One electron on the bare nuclei of C₆H₆O₂ (SMILES CC(=O)c1ccco1)

The 14 nuclei of C₆H₆O₂ are fixed by this idealized Z-matrix, in bohr and degrees:
C1
C2 C1 2.85
O3 C2 2.35 C1 120
C4 C2 2.75 C1 117 O3 180
C5 C4 2.6 C2 131 C1 180
C6 C5 2.65 C4 107 C2 180
C7 C6 2.6 C5 106 C4 0
O8 C7 2.55 C6 111 C5 0
H9 C1 2.05 C2 110 O3 120
H10 C1 2.05 C2 110 O3 0
H11 C1 2.05 C2 110 O3 −120
H12 C5 2.05 C4 125 C2 0
H13 C6 2.05 C5 128 C4 180
H14 C7 2.05 C6 134 C5 180
One nonrelativistic electron in ℝ³ has H = −½Δ − Σ Zᵢ/rᵢ in atomic units. We enclose the deepest levels of this ion, C₆H₆O₂⁵⁷⁺.

Bounds are rounded outwards (lower ones down, upper ones up). Percentages come from the printed numbers.

Near a nucleus Z, the other 13 attract by Φ + U₁ + U₂ + …, where the multipole Uₗ has the angular mean square (Mₗrˡ)²/(2l+1), so M₁ is the field. Its 1s level should be near e = −Z²/2 − Φ. Distances are shown rounded, but all sums use them unrounded.
C1: Φ = 6/2.85 + 8/4.51 + 6/4.78 + 6/7.30 + 6/8.86 + 6/7.85 + 8/5.33 + 3×1/2.05 + 1/8.35 + 1/10.9 + 1/9.10 ≈ 10.684, so e ≈ −28.684. The fields, 0.74 from C2, 0.39 from O3, 0.28 from O8, 0.26 from C4 and 9 more, combine to M₁ = 1.50; M₂ = 0.265 and M₃ = 0.200.
C2: Φ = 6/2.85 + 8/2.35 + 6/2.75 + 6/4.87 + 6/6.93 + 6/6.73 + 8/4.62 + 3×1/4.04 + 1/5.59 + 1/8.88 + 1/8.45 ≈ 13.563, so e ≈ −31.563. The fields, 1.4 from O3, 0.79 from C4, 0.74 from C1, 0.37 from O8 and 9 more, combine to M₁ = 0.563; M₂ = 0.754 and M₃ = 0.380.
O3: Φ = 6/4.51 + 6/2.35 + 6/4.49 + 6/5.74 + 6/8.23 + 6/8.61 + 8/6.79 + 2×1/5.84 + 1/4.73 + 1/5.60 + 1/9.97 + 1/10.5 ≈ 9.799, so e ≈ −41.799. The fields, 1.1 from C2, 0.30 from C4, 0.29 from C1, 0.18 from C5 and 9 more, combine to M₁ = 2.09; M₂ = 0.575 and M₃ = 0.205.
C4: Φ = 6/4.78 + 6/2.75 + 8/4.49 + 6/2.6 + 6/4.22 + 6/4.13 + 8/2.60 + 2×1/5.29 + 1/6.50 + 1/4.13 + 1/6.22 + 1/6.02 ≈ 14.582, so e ≈ −32.582. The fields, 1.2 from O8, 0.89 from C5, 0.79 from C2, 0.40 from O3 and 9 more, combine to M₁ = 0.597; M₂ = 0.741 and M₃ = 0.305.
C5: Φ = 6/7.30 + 6/4.87 + 8/5.74 + 6/2.6 + 6/2.65 + 6/4.19 + 8/4.25 + 2×1/7.80 + 1/8.87 + 1/2.05 + 1/4.23 + 1/6.23 ≈ 12.589, so e ≈ −30.589. The fields, 0.89 from C4, 0.85 from C6, 0.44 from O8, 0.34 from C7 and 9 more, combine to M₁ = 1.77; M₂ = 0.551 and M₃ = 0.234.
C6: Φ = 6/8.86 + 6/6.93 + 8/8.23 + 6/4.22 + 6/2.65 + 6/2.6 + 8/4.24 + 2×1/9.01 + 1/10.7 + 1/4.23 + 1/2.05 + 1/4.29 ≈ 11.666, so e ≈ −29.666. The fields, 0.89 from C7, 0.85 from C5, 0.44 from O8, 0.34 from C4 and 9 more, combine to M₁ = 1.90; M₂ = 0.523 and M₃ = 0.231.
C7: Φ = 6/7.85 + 6/6.73 + 8/8.61 + 6/4.13 + 6/4.19 + 6/2.6 + 8/2.55 + 2×1/7.70 + 1/9.86 + 1/6.19 + 1/4.15 + 1/2.05 ≈ 12.166, so e ≈ −30.166. The fields, 1.2 from O8, 0.89 from C6, 0.35 from C4, 0.34 from C5 and 9 more, combine to M₁ = 2.02; M₂ = 0.599 and M₃ = 0.293.
O8: Φ = 6/5.33 + 6/4.62 + 8/6.79 + 6/2.60 + 6/4.25 + 6/4.24 + 6/2.55 + 2×1/5.24 + 1/7.36 + 1/6.22 + 1/6.21 + 1/3.89 ≈ 12.184, so e ≈ −44.184. The fields, 0.92 from C7, 0.89 from C4, 0.33 from C6, 0.33 from C5 and 9 more, combine to M₁ = 1.80; M₂ = 0.540 and M₃ = 0.221.

Cutting space into disjoint balls and their exterior, with Neumann conditions, lowers every level. For a nucleus alone in a ball of radius d, the slopes of hydrogen's regular s and p solutions at Zd give floors, in units of Z²: O (d = 0.7) has its first two levels above −0.503×64 and −0.181×64; C (d = 0.8) has its first two levels above −0.509×36 and −0.193×36; H (d = 0.6) has no level under −2.557. In C4's ball the others attract by at most Σ Z/(distance − 0.8) ≈ 6/3.98 + 6/1.95 + 8/3.69 + 6/1.8 + 6/3.42 + 6/3.33 + 8/1.80 + 2×1/4.49 + 1/5.70 + 1/3.33 + 1/5.42 + 1/5.22, which rounds up to 19.4. The exterior's potential is harmonic, so it is lowest on some ball's surface. For each ball, here are that attraction, the floors under its first two levels, and the floor under the potential on its surface.
ball | others | first | second | surface
C1 | 13.7 | −32.1 | −20.7 | −21.2
C2 | 18.2 | −36.6 | −25.2 | −25.7
O3 | 12.0 | −44.2 | −23.6 | −23.5
C4 | 19.4 | −37.8 | −26.4 | −26.9
C5 | 16.4 | −34.8 | −23.4 | −23.9
C6 | 15.2 | −33.6 | −22.2 | −22.7
C7 | 16.1 | −34.5 | −23.1 | −23.6
O8 | 15.2 | −47.4 | −26.8 | −26.7
H12 (the worst H) | 14.3 | −16.9 | – | −16.0
So at most 8 levels lie under ρ = −26.9, set by C4's surface, and the ground energy is at least −47.4, against −1682 for the united atom.

With that count, Temple's lower bound lies about σ²/(−26.9 − e) under the energy of a trial function with variance σ². A plain 1s has σ² ≈ M₁²/Z² + 9M₂²/2Z⁴ + 45M₃²/Z⁶. The factor 1 + Σ Uₗ(1/(lZ²) + r/((l+1)Z)), over l ≤ L, cancels those multipoles and gains about 9M₁²/4Z⁴ + 15M₂²/2Z⁶ + 525M₃²/8Z⁸.
C1: σ² ≈ 1.50²/36 + 0.265²/288 + 0.200²/1037 ≈ 0.063, and with every remainder bounded it is at most 0.064, costing 0.064/1.78 = 0.036. Polarizing gains 0.0039 + 1.1×10⁻⁵ + 1.6×10⁻⁶, and leaves σ² ≤ 0.00068, 0.00021, 0.00016 for L = 1, 2, 3.
C2: σ² ≈ 0.563²/36 + 0.754²/288 + 0.380²/1037 ≈ 0.011, and with every remainder bounded it is at most 0.012, costing 0.012/4.66 = 0.0026. Polarizing gains 0.00055 + 9.1×10⁻⁵ + 5.6×10⁻⁶, and leaves σ² ≤ 0.0023, 0.00020, 2.5×10⁻⁵ for L = 1, 2, 3.
O3: σ² ≈ 2.09²/64 + 0.575²/910 + 0.205²/5825 ≈ 0.069, and with every remainder bounded it is at most 0.069, costing 0.069/14.9 = 0.0046. Polarizing gains 0.0024 + 9.5×10⁻⁶ + 1.6×10⁻⁷, and leaves σ² ≤ 0.00058, 5.8×10⁻⁵, 4.6×10⁻⁵ for L = 1, 2, 3.
C4: σ² ≈ 0.597²/36 + 0.741²/288 + 0.305²/1037 ≈ 0.012, and with every remainder bounded it is at most 0.013, costing 0.013/5.68 = 0.0023. Polarizing gains 0.00062 + 8.8×10⁻⁵ + 3.6×10⁻⁶, and leaves σ² ≤ 0.0022, 0.00013, 2.0×10⁻⁵ for L = 1, 2, 3.
C5: σ² ≈ 1.77²/36 + 0.551²/288 + 0.234²/1037 ≈ 0.088, and with every remainder bounded it is at most 0.089, costing 0.089/3.69 = 0.024. Polarizing gains 0.0054 + 4.9×10⁻⁵ + 2.1×10⁻⁶, and leaves σ² ≤ 0.0018, 0.00033, 0.00027 for L = 1, 2, 3.
C6: σ² ≈ 1.90²/36 + 0.523²/288 + 0.231²/1037 ≈ 0.10, and with every remainder bounded it is at most 0.11, costing 0.11/2.77 = 0.040. Polarizing gains 0.0063 + 4.4×10⁻⁵ + 2.1×10⁻⁶, and leaves σ² ≤ 0.0018, 0.00040, 0.00034 for L = 1, 2, 3.
C7: σ² ≈ 2.02²/36 + 0.599²/288 + 0.293²/1037 ≈ 0.11, and with every remainder bounded it is at most 0.12, costing 0.12/3.27 = 0.037. Polarizing gains 0.0071 + 5.8×10⁻⁵ + 3.4×10⁻⁶, and leaves σ² ≤ 0.0023, 0.00056, 0.00044 for L = 1, 2, 3.
O8: σ² ≈ 1.80²/64 + 0.540²/910 + 0.221²/5825 ≈ 0.051, and with every remainder bounded it is at most 0.052, costing 0.052/17.3 = 0.0030. Polarizing gains 0.0018 + 8.3×10⁻⁶ + 1.9×10⁻⁷, and leaves σ² ≤ 0.00039, 3.5×10⁻⁵, 2.5×10⁻⁵ for L = 1, 2, 3.

Lehmann's method treats the 8 functions together: if (H−λ)(H−ρ) is negative on the span of m of them, m levels lie between λ and ρ. Terms between sites are bounded by Cauchy–Schwarz. This and Ritz's upper bounds take 1.6 s of interval arithmetic. The table has each level's enclosure without polarization, its widths before rounding as L grows, and the best enclosure.
level | near | L=0 | widths at L=1, 2, 3 | best | width/Φ
1 | O8 | [−44.1871, −44.1840] | 2×10⁻⁵, 2×10⁻⁶, 1×10⁻⁶ | [−44.185849, −44.185846] | 2×10⁻⁵%
2 | O3 | [−41.8038, −41.7990] | 4×10⁻⁵, 3×10⁻⁶, 3×10⁻⁶ | [−41.801481, −41.801478] | 3×10⁻⁵%
3 | C4 | [−32.5838, −32.5816] | 0.0004, 2×10⁻⁵, 4×10⁻⁶ | [−32.582374, −32.582369] | 3×10⁻⁵%
4 | C2 | [−31.5659, −31.5634] | 0.0005, 4×10⁻⁵, 6×10⁻⁶ | [−31.564153, −31.564145] | 6×10⁻⁵%
5 | C5 | [−30.613, −30.588] | 0.0005, 8×10⁻⁵, 6×10⁻⁵ | [−30.59437, −30.59429] | 0.0006%
6 | C7 | [−30.201, −30.165] | 0.0007, 0.0002, 0.0001 | [−30.1729, −30.1726] | 0.002%
7 | C6 | [−29.704, −29.666] | 0.0006, 0.0001, 0.0001 | [−29.6728, −29.6726] | 0.002%
8 | C1 | [−28.720, −28.683] | 0.0004, 0.0001, 8×10⁻⁵ | [−28.68775, −28.68767] | 0.0007%

The O levels spread over at least 2.38, from O8 up to O3. The C levels spread over at least 3.89, from C4 up to C1. To more digits C7's e is in [−30.1655038, −30.1655037], so level 6 lies between 0.00709 and 0.00740 below it. The balls' −47.4 was 7.3% too low.